Testing six moments of three qubits

X, Y, Z are Pauli matrices. Does any state have these means?
  (a) ⟨X₂⟩ = 0.1, ⟨Z₃⟩ = 0.7, ⟨X₂X₃⟩ = 0.4, ⟨Y₁Y₂⟩ = −0.7, ⟨Y₁Y₂Z₃⟩ = 0, ⟨Y₁Z₂Y₃⟩ = −0.1
  (b) ⟨X₂⟩ = −1, ⟨Z₃⟩ = −0.5, ⟨X₂X₃⟩ = 0.1, ⟨Y₁Y₂⟩ = 0.5, ⟨Y₁Y₂Z₃⟩ = −0.2, ⟨Y₁Z₂Y₃⟩ = 0.2
  (c) ⟨X₂⟩ = 0.4, ⟨Z₃⟩ = 0.4, ⟨X₂X₃⟩ = 0.4, ⟨Y₁Y₂⟩ = 0, ⟨Y₁Y₂Z₃⟩ = −0.4, ⟨Y₁Z₂Y₃⟩ = −0.2
  (d) ⟨X₂⟩ = −0.5, ⟨Z₃⟩ = 0.4, ⟨X₂X₃⟩ = 0, ⟨Y₁Y₂⟩ = 0.8, ⟨Y₁Y₂Z₃⟩ = 0, ⟨Y₁Z₂Y₃⟩ = −0.2

(a) For A = x₁ + x₂·iY₁Z₂ + x₃·Y₁Y₂ + x₄·Z₃ + x₅·iX₂Y₃ with real x, every state has ⟨A†A⟩ = xᵀMx ≥ 0. Here Mᵢⱼ is the real part of ⟨Oᵢ†Oⱼ⟩, for the operators O in A:
  M₁₁ = 1; M₁₂ = 0; M₁₃ = ⟨Y₁Y₂⟩; M₁₄ = ⟨Z₃⟩; M₁₅ = 0
  M₂₂ = 1; M₂₃ = −⟨X₂⟩; M₂₄ = 0; M₂₅ = 0
  M₃₃ = 1; M₃₄ = ⟨Y₁Y₂Z₃⟩; M₃₅ = ⟨Y₁Z₂Y₃⟩
  M₄₄ = 1; M₄₅ = ⟨X₂X₃⟩
  M₅₅ = 1
With the given numbers, M = [[1, 0, −0.7, 0.7, 0], [0, 1, −0.1, 0, 0], [−0.7, −0.1, 1, 0, −0.1], [0.7, 0, 0, 1, 0.4], [0, 0, −0.1, 0.4, 1]]. No principal 2 × 2 minor is negative. Completing squares,
  10xᵀMx = (1/10)(10x₂ − x₃)² + (1/10)(10x₁ − 7x₃ + 7x₄)² + (1/10)(−x₃ + 4x₄ + 10x₅)² + (1/350)(53x₃ + 35x₄)² − (547/175)x₃².

The squared forms are independent, so a negative coefficient makes xᵀMx negative for some x, and no state has these means. For example, A = 2 + Y₁Y₂ − 2Z₃ + iX₂Y₃ demands 10 + 4⟨Y₁Y₂⟩ − 8⟨Z₃⟩ − 4⟨Y₁Y₂Z₃⟩ + 2⟨Y₁Z₂Y₃⟩ − 4⟨X₂X₃⟩ ≥ 0, but 10 + 4·(−0.7) − 8·0.7 + 2·(−0.1) − 4·0.4 = −0.2.

(b) With the given numbers, M = [[1, 0, 0.5, −0.5, 0], [0, 1, 1, 0, 0], [0.5, 1, 1, −0.2, 0.2], [−0.5, 0, −0.2, 1, 0.1], [0, 0, 0.2, 0.1, 1]]. Completing squares,
  10xᵀMx = 10(x₂ + x₃)² + (5/2)(2x₁ + x₃ − x₄)² + (1/10)(2x₃ + x₄ + 10x₅)² + (1/740)(3x₃ + 74x₄)² − (431/148)x₃².

No state has these means: A = 1 + 2iY₁Z₂ − 2Y₁Y₂ demands 9 − 4⟨Y₁Y₂⟩ + 8⟨X₂⟩ ≥ 0, but 9 − 4·0.5 + 8·(−1) = −1.

(c) With the given numbers, M = [[1, 0, 0, 0.4, 0], [0, 1, −0.4, 0, 0], [0, −0.4, 1, −0.4, −0.2], [0.4, 0, −0.4, 1, 0.4], [0, 0, −0.2, 0.4, 1]]. Completing squares,
  5xᵀMx = (1/5)(5x₁ + 2x₄)² + (1/5)(5x₂ − 2x₃)² + (1/5)(−x₃ + 2x₄ + 5x₅)² + (4/25)(5x₃ − 2x₄)² + (69/25)x₄².

No square has a negative coefficient, which proves nothing by itself. But the means are those of |↑↑↑⟩ + |↑↓↑⟩ + |↑↓↓⟩ − 2|↓↑↑⟩ + |↓↑↓⟩ − |↓↓↑⟩ − |↓↓↓⟩ (with Z = 1 on ↑), of squared norm 10.

(d) With the given numbers, M = [[1, 0, 0.8, 0.4, 0], [0, 1, 0.5, 0, 0], [0.8, 0.5, 1, 0, −0.2], [0.4, 0, 0, 1, 0], [0, 0, −0.2, 0, 1]]. Completing squares,
  10xᵀMx = (5/2)(2x₂ + x₃)² + (2/5)(2x₁ + 5x₄)² + (2/5)(−x₃ + 5x₅)² + (2/105)(21x₁ + 20x₃)² − (109/210)x₃².

No state has these means: A = 3 + 2iY₁Z₂ − 4Y₁Y₂ − Z₃ − iX₂Y₃ demands 31 − 24⟨Y₁Y₂⟩ − 6⟨Z₃⟩ + 16⟨X₂⟩ + 8⟨Y₁Y₂Z₃⟩ + 8⟨Y₁Z₂Y₃⟩ + 2⟨X₂X₃⟩ ≥ 0, but 31 − 24·0.8 − 6·0.4 + 16·(−0.5) + 8·(−0.2) = −0.2.